Lower bounds from smaller clusters, for α p̄ K⁻ π⁻

Four point charges move in continuous three-dimensional space, with H = Σ pᵢ²/2mᵢ + Σᵢ<ⱼ qᵢqⱼ/rᵢⱼ and ħ = 1. Particles 1 to 4 are α, p̄, K⁻, π⁻, with charges +2, −1, −1, −1 and masses 35.28, 8.88, 4.672, 1.321 in muon masses, so that energies are in muonic hartree. Only Coulomb forces act, and nothing decays. E is the bottom of the spectrum, at zero total momentum. Labels such as 12 name groups of particles. Bound E by splitting H.

Bounds are rounded outwards (lower ones down, upper ones up), with each ν in the sums over pairs rounded down. Gaps, and percentages of them, come from the printed numbers.

If H is split into pieces, E is at least the sum of their ground energies. An attraction −g/r with kinetic energy νk²/2, where the momentum k is conjugate to the separation, has the ground energy −g²/(2ν). An isolated pair has ν = 1/mᵢ + 1/mⱼ:
attracting pairs | g | ν | energy alone
12 | 2 | 1/35.28 + 1/8.88 | −14.19
13 | 2 | 1/35.28 + 1/4.672 | −8.251
14 | 2 | 1/35.28 + 1/1.321 | −2.547

Drop the repulsions (23, 24, 34) and divide each particle's kinetic energy equally among its attractions. Rounded down, the pairs get ν₁₂ = 0.1220; ν₁₃ = 0.2234; ν₁₄ = 0.7664, so E ≥ −½[4/0.1220 + 4/0.2234 + 4/0.7664] ≥ −27.956. Better, particle 1 gives all to 12. Then ν₁₂ = 0.1409; ν₁₃ = 0.2140; ν₁₄ = 0.7570, and E ≥ −½[4/0.1409 + 4/0.2140 + 4/0.7570] ≥ −26.183.

At zero total momentum p₁ can be eliminated, and any combination Σcₙpₙ with cⱼ − cᵢ = 1 (and c₁ = 0) is conjugate to the separation of i and j. A semidefinite program picks
k₁₂ = p₂ + 0.127p₃ + 0.166p₄, ν₁₂ = 0.1403
k₁₃ = 0.044p₂ + p₃ + 0.081p₄, ν₁₃ = 0.239
k₁₄ = 0.005p₂ + 0.008p₃ + p₄, ν₁₄ = 0.779
To three decimals, Σνk² is 0.141p₂² + 0.241p₃² + 0.784p₄² + 0.057p₂·p₃ + 0.056p₂·p₄ + 0.057p₃·p₄, and twice the kinetic energy is 0.141p₂² + 0.242p₃² + 0.785p₄² + 0.057p₂·p₃ + 0.057p₂·p₄ + 0.057p₃·p₄. Unrounded, the latter minus the former is positive semidefinite. So E ≥ −½[4/0.1403 + 4/0.239 + 4/0.779] ≥ −25.191.

A triple can also keep part of a repulsion. Each takes a positive part of the kinetic form, which fixes its three ν (rounded here, with their shares of the isolated values; the rest of each is spent in triples that lack that pair). Its energy is at least inf (hφ)/φ for its Hamiltonian h and any φ > 0 (Barta). Here log φ is a polynomial of 255 terms in compactified distances, and Bernstein expansions verify the infimum. With optimized shares:
123: potential −1.7/r₁₂ − 1.7/r₁₃ + 1/r₂₃, with ν₁₂ = 0.1190 (84%), ν₁₃ = 0.1912 (79%), ν₂₃ = 0.2541 (78%). Its pair 12 alone would have −12.14, and the triple is above −14.0593.
124: potential −0.3/r₁₂ − 1.06/r₁₄ + 1/r₂₄, with ν₁₂ = 0.02195 (16%), ν₁₄ = 0.27402 (35%), ν₂₄ = 0.30445 (35%). Its pair 12 alone would have −2.050, and the triple is above −2.1412.
134: potential −0.3/r₁₃ − 0.94/r₁₄ + 1/r₃₄, with ν₁₃ = 0.05118 (21%), ν₁₄ = 0.50251 (64%), ν₃₄ = 0.51202 (53%). Its pair 13 alone would have −0.8792, and the triple is above −0.9054.
So E ≥ −14.0593 − 2.1412 − 0.9054 ≥ −17.106.

From above, the separately calculated fragments 123 + 4 give E ≤ −16.914, which 200 correlated Gaussians don't improve. Relative to that energy:
pieces | E ≥ | gap | seconds
pairs, equal shares | −27.956 | 65% | –
pairs, tuned shares | −26.183 | 55% | –
pairs, mixed momenta | −25.191 | 49% | 0.03
triples | −17.106 | 1.1% | 81
Thus −17.106 ≤ E ≤ −16.914, from the row for triples. Triples close 98% of the gap that pairs leave.

The rest is uncertified. The triples' own trial energies add up to −16.951, so up to about 81% of their gap comes from bounding them, and the rest from the splitting. With the repulsions dropped, the best triples would give about −25.1. The last column is the loss, relative to |E|, of the best splitting without that triple and its copies.
triple | loss without it
123 | 33%
124 | 4.8%
134 | 3.8%